Delsarte–Yudin bounds for 55 pure states on ℂP⁴ with the Yukawa repulsion exp(−5r)/r

N = 55 pure states of a system with 5 levels act as classical particles. Unit vectors x and y have the distance r = √(1 − |⟨x,y⟩|²). The energy E sums exp(−5r)/r over all 1485 pairs, and E₀ is its minimum.

Bounds are rounded outwards (lower ones down, upper ones up). Gaps come from the printed bounds, and shares of the gap are rounded so that they add up.

Write exp(−5r)/r as f(t), with t = |⟨x,y⟩|². The zonal polynomials of ℂP⁴ are P₁ = (5t − 1)/4, P₂ = (21t² − 12t + 1)/10, P₃ = (84t³ − 84t² + 21t − 1)/20, P₄ = (330t⁴ − 480t³ + 216t² − 32t + 1)/35, … By the addition theorem, each structure factor S_k = 1 + (2/55) Σ_pairs P_k(t) is a sum of squares. For h = Σ c_k P_k,
E = 1512.5 c₀ − 27.5 h(1) + Σ_pairs (f − h) + 27.5 Σ_(k≥1) c_k S_k,
so E₀ ≥ 1512.5 c₀ − 27.5 h(1) if h ≤ f and c₁, c₂, … ≥ 0.

Where should h touch f? The uniform moments are ⟨t^j⟩ = 1/5, 1/15, 1/35, … If S₁ to S_m vanished, a particle's 54 partners would have Σ t^j = 55⟨t^j⟩ − 1 = 10, 8/3, 4/7, … up to j = m. Rule m, the Gauss or Radau quadrature for these sums, puts w partners at each root t of a polynomial. As f's derivatives are nonnegative, its Hermite interpolant there is an h ≤ f. Each has c_k ≥ 0, and proves E₀ ≥ 27.5 Σ w f. The last column is the rule's own 1 + Σ w P_(m+1)(t), which no real configuration can make negative. All entries are calculated from the unrounded t and w.
m | polynomial | t (w) | f(t) | lower bound | S_(m+1)
1 | 27t − 5 | 5/27 (54) | 0.01214 | 18.03 | −1.7
2 | t(15t − 4) | 0 (16.5), 4/15 (37.5) | 0.006738, 0.01614 | 19.698 | 0.59
At m = 3, 63t² − 6t − 2 has a root outside (0, 1). Rule 2 has S₄ = 1.9, S₅ = 0.38, S₆ = 1.2, S₇ = 0.98, S₈ = 1.0, and nothing negative up to k = 14, so by duality those degrees add nothing.

For an explicit h of degree 2, round the nodes to 0, 0.25, 0.25 (doubled where h is tangent). Calculated unrounded and shown to 6 decimals, f's divided differences are
order 0: 0.006738, 0.015203, 0.015203
order 1: 0.033859, 0.054021
order 2: 0.08065
h = 0.006738 + 0.033859t + 0.08065t(t − 0.25)
= 0.006738 + 0.013696t + 0.08065t²
= 0.014854 + 0.047826 P₁ + 0.038405 P₂.
Here f − h = t(t − 0.25)² f⁽³⁾(ξ)/6 ≥ 0, h(1) = 0.1011 and E₀ ≥ 19.68.

The best of 1000 numerical descents has, numerically, 6 kinds of site (18 + 9 + 9 + 9 + 9 + 1), with t from 0 to 0.316. Its verified energy gives 19.698 ≤ E₀ ≤ 19.826. Random positions average 26.038, so the correlation energy (the amount that the upper bound saves) is 6.212. Relative to the correlation energy, the gap is 29% at degree 1 and 2.1% at 2.

Of the remaining gap of 0.128, Σ (f − h) supplies 62.2% (all shares are uncertified, and from unrounded values). Here the trial's pairs are assigned to the relaxed optimum's nearest shell in t:
r | partners, relaxed | partners, trial | share of gap
0.856 | 37.5 | 37.64 | 50.2%
1.000 | 16.5 | 16.36 | 12.0%
The S_k supply 37.8%. Forbidding P_k at degree 2 adds the last column to the relative gap. A 0 means zero within the solvers' tolerance.
k | c_k | relaxed S_k | trial S_k | share of gap | loss
1 | 0.0491 | 0 | 0.00075 | 0.8% | 156%
2 | 0.0408 | 0 | 0.042 | 37.0% | 27%

No slack term can exceed the gap, so a ground state has every r ≥ 0.47 (by interval bounds on the last f − h; the trial's least is 0.827) and S₁ ≤ 0.128/(27.5c₁) ≤ 0.095.